A correlation in the lattice gas on the square-centred square–octagon lattice with two types of bond

The infinite square-centred square–octagon lattice has sites A to E in each cell (x,y). With a bare letter meaning cell 0, the bonds of type 1 are the translates of A–B, A–C, A–D, B–C, B–E, C–D, C–E and D–E; those of type 2 are the translates of A–E(0,−1) and B–D(−1,0). Each site holds n = 0 or 1 particles. The Boltzmann weight has a factor (3/2)^(nᵢnⱼ) for each bond of type 1 and (1/2)^(nᵢnⱼ) for each bond of type 2. Bound ⟨nᵢnⱼ⟩ on sites B and E, averaged over the lattice's symmetries, in any periodic Gibbs state.

Bounds are rounded outwards (lower ones down, upper ones up), and the gaps between them come from the printed numbers.

Averaging over lattice symmetries keeps a state Gibbs. In a Gibbs state any finite set of free sites has Boltzmann probabilities given its boundary (the Dobrushin–Lanford–Ruelle equations), but the boundary's distribution is unknown. So any quantity's average lies between its least and greatest conditional mean, and terms that average to zero by symmetry may be added to it first. The tables give these conditional means, with one boundary state for each distinct row of means, and in each ⟨X⟩ is the wanted average.

Let site 0 = A be free, with the boundary 1 = B, 2 = C, 3 = D, 4 = E(0,−1). Take X = (n₀n₁ + n₀n₃)/2, Y = n₀, V = (n₁ + n₃)/2 and W = n₄. By symmetry ⟨Y⟩ = ⟨V⟩ and ⟨Y⟩ = ⟨W⟩.
boundary | odds 0:1 | X | Y | V | W | X + (23/31)(Y − V) − (2/11)(Y − W) | X + (8/11)(Y − V) − (5/23)(Y − W)
0000 | 1:1 | 0 | 1/2 | 0 | 0 | 0.280 | 0.255
0001 | 2:1 | 0 | 1/3 | 0 | 1 | 0.369 | 0.387
0010 | 2:3 | 3/10 | 3/5 | 1/2 | 0 | 452/1705 | 0.242
0011 | 4:3 | 3/14 | 3/7 | 1/2 | 1 | 0.2652 | 0.287
0100 | 2:3 | 0 | 3/5 | 0 | 0 | 0.336 | 0.306
0101 | 4:3 | 0 | 3/7 | 0 | 1 | 0.422 | 0.436
0110 | 4:9 | 9/26 | 9/13 | 1/2 | 0 | 0.363 | 0.336
0111 | 8:9 | 9/34 | 9/17 | 1/2 | 1 | 0.372 | 0.388
1010 | 4:9 | 9/13 | 9/13 | 1 | 0 | 0.338 | 0.318
1011 | 8:9 | 9/17 | 9/17 | 1 | 1 | 0.266 | 0.289
1110 | 8:27 | 27/35 | 27/35 | 1 | 0 | 0.462 | 0.437
1111 | 16:27 | 27/43 | 27/43 | 1 | 1 | 0.419 | 0.4382
X + (23/31)(Y − V) − (2/11)(Y − W) is least at 0010, so ⟨X⟩ ≥ 452/1705. X + (8/11)(Y − V) − (5/23)(Y − W) is greatest at 1111, so ⟨X⟩ ≤ 0.4382.

Let sites 0 = A and 1 = B be free, with the boundary 2 = C, 3 = D, 4 = E(0,−1), 5 = E, 6 = D(−1,0). Take X = n₀n₁, Y = (n₃ + n₅)/2, V = (n₄ + n₆)/2 and W = (n₀n₃ + n₁n₅)/2. By symmetry ⟨Y⟩ = ⟨V⟩ and ⟨X⟩ = ⟨W⟩.
boundary | odds 00:01:10:11 | X | Y | V | W | X − (4/23)(Y − V) − (3/19)(X − W) | X − (13/64)(Y − V) − (9/49)(X − W)
00000 | 2:2:2:3 | 1/3 | 0 | 0 | 0 | 0.281 | 0.272
00001 | 4:2:4:3 | 3/13 | 0 | 1/2 | 0 | 0.281 | 0.290
00010 | 4:6:4:9 | 9/23 | 1/2 | 0 | 15/46 | 0.294 | 0.278
00011 | 8:6:8:9 | 9/31 | 1/2 | 1/2 | 15/62 | 0.283 | 0.281
00101 | 8:4:4:3 | 3/19 | 0 | 1 | 0 | 0.307 | 0.332
00110 | 8:12:4:9 | 3/11 | 1/2 | 1/2 | 7/22 | 117/418 | 0.281
00111 | 16:12:8:9 | 1/5 | 1/2 | 1 | 7/30 | 0.292 | 0.308
01010 | 8:12:12:27 | 27/59 | 1 | 0 | 39/59 | 0.316 | 0.292
01011 | 16:12:24:27 | 27/79 | 1 | 1/2 | 45/79 | 0.291 | 0.282
01111 | 32:24:24:27 | 27/107 | 1 | 1 | 51/107 | 0.288 | 0.294
10000 | 8:12:12:27 | 27/59 | 0 | 0 | 0 | 0.385 | 0.374
10001 | 16:12:24:27 | 27/79 | 0 | 1/2 | 0 | 0.375 | 0.381
10010 | 16:36:24:81 | 81/157 | 1/2 | 0 | 117/314 | 0.406 | 0.388
10011 | 32:36:48:81 | 81/197 | 1/2 | 1/2 | 117/394 | 0.393 | 0.390
10101 | 32:24:24:27 | 27/107 | 0 | 1 | 0 | 0.386 | 0.40911
10110 | 32:72:24:81 | 81/209 | 1/2 | 1/2 | 153/418 | 0.384 | 0.384
10111 | 64:72:48:81 | 81/265 | 1/2 | 1 | 153/530 | 0.390 | 0.404
11010 | 32:72:72:243 | 243/419 | 1 | 0 | 315/419 | 0.433 | 0.408
11011 | 64:72:144:243 | 243/523 | 1 | 1/2 | 351/523 | 0.410 | 0.401
11111 | 128:144:144:243 | 243/659 | 1 | 1 | 387/659 | 0.403 | 0.409
X − (4/23)(Y − V) − (3/19)(X − W) is least at 00110, so ⟨X⟩ ≥ 117/418. X − (13/64)(Y − V) − (9/49)(X − W) is greatest at 10101, so ⟨X⟩ ≤ 0.4092.

Let sites 0 = A, 1 = B and 2 = C be free, with the boundary 3 = D, 4 = E(0,−1), 5 = E, 6 = D(−1,0). Take X = n₀n₁, Y = (n₃ + n₅)/2, V = (n₄ + n₆)/2 and W = (n₀ + n₁)/2. By symmetry ⟨Y⟩ = ⟨V⟩ and ⟨W⟩ = ⟨Y⟩.
boundary | X | Y | V | W | X − (3/19)(Y − V) − (1/45)(W − Y) | X − (37/186)(Y − V) − (2/25)(W − Y)
0000 | 39/95 | 0 | 0 | 59/95 | 0.397 | 0.361
0001 | 39/131 | 0 | 1/2 | 69/131 | 0.365 | 0.355
0010 | 63/131 | 1/2 | 0 | 89/131 | 0.398 | 0.367
0011 | 315/839 | 1/2 | 1/2 | 497/839 | 0.373 | 0.368
0101 | 13/61 | 0 | 1 | 79/183 | 0.361 | 0.3775
0110 | 35/99 | 1/2 | 1/2 | 523/891 | 0.3516 | 0.347
0111 | 3/11 | 1/2 | 1 | 115/231 | 0.352 | 0.372
1010 | 0.55546 | 1 | 0 | 0.73362 | 0.403 | 0.37785
1011 | 0.4386 | 1 | 1/2 | 0.6496 | 0.367 | 0.367
1111 | 0.3427 | 1 | 1 | 0.5625 | 0.352 | 0.3777
X − (3/19)(Y − V) − (1/45)(W − Y) is least at 0110, so ⟨X⟩ ≥ 0.3516. X − (37/186)(Y − V) − (2/25)(W − Y) is greatest at 1010, so ⟨X⟩ ≤ 0.3779.

Using every such identity gives a linear program for the boundary states' probabilities. Each row below adds one set of free sites, which replaces any that it contains. Gaps are relative to |⟨nᵢnⱼ⟩|, which is 0.367 at the last row's midpoint.
region added | unknowns | ⟨nᵢnⱼ⟩ ≥ | ⟨nᵢnⱼ⟩ ≤ | gap | time
each single site | 18 | 0.347 | 0.392 | 12% | 0.01 s
A, C | 12 | 0.350 | 0.385 | 9.5% | <0.01 s
A, B | 32 | 0.360 | 0.375 | 4.1% | 0.01 s
E(0,−1), A | 56 | 0.360 | 0.373 | 3.5% | 0.02 s
A, B, C | 34 | 0.360 | 0.373 | 3.5% | 0.01 s
A, C, E | 43 | 0.3632 | 0.3713 | 2.2% | 0.02 s
A, B, C, D | 36 | 0.3637 | 0.3709 | 2.0% | 0.01 s
A, B, C, D, E | 30 | 0.3638 | 0.3709 | 1.9% | 0.01 s
A, B, C, D, E, A(0,1) | 40 | 0.3666 | 0.3679 | 0.35% | 0.02 s
A, B, C, D, E, A(0,1), C(0,1) | 40 | 0.3666 | 0.3679 | 0.35% | 0.04 s

In row 10, the range is [0.3052, 0.4586] from one region and its own symmetries alone, [0.3665, 0.3679] with identities between single sites and [0.3666, 0.3679] with those between pairs. The largest shifts, in total variation, that each neighbour alone can cause in a site's distribution sum to as much as 3×12/119 + 6/35 ≈ 0.474, so Dobrushin's criterion proves the Gibbs state unique. With the weight (3/2)^(nᵢnⱼ) changed to w^(nᵢnⱼ), row 10 gives [0.2291, 0.2297] at w = 8/7, [0.2672, 0.2681] at w = 5/4, [0.5736, 0.5737] at w = 2 and [0.8374, 0.8376] at w = 3.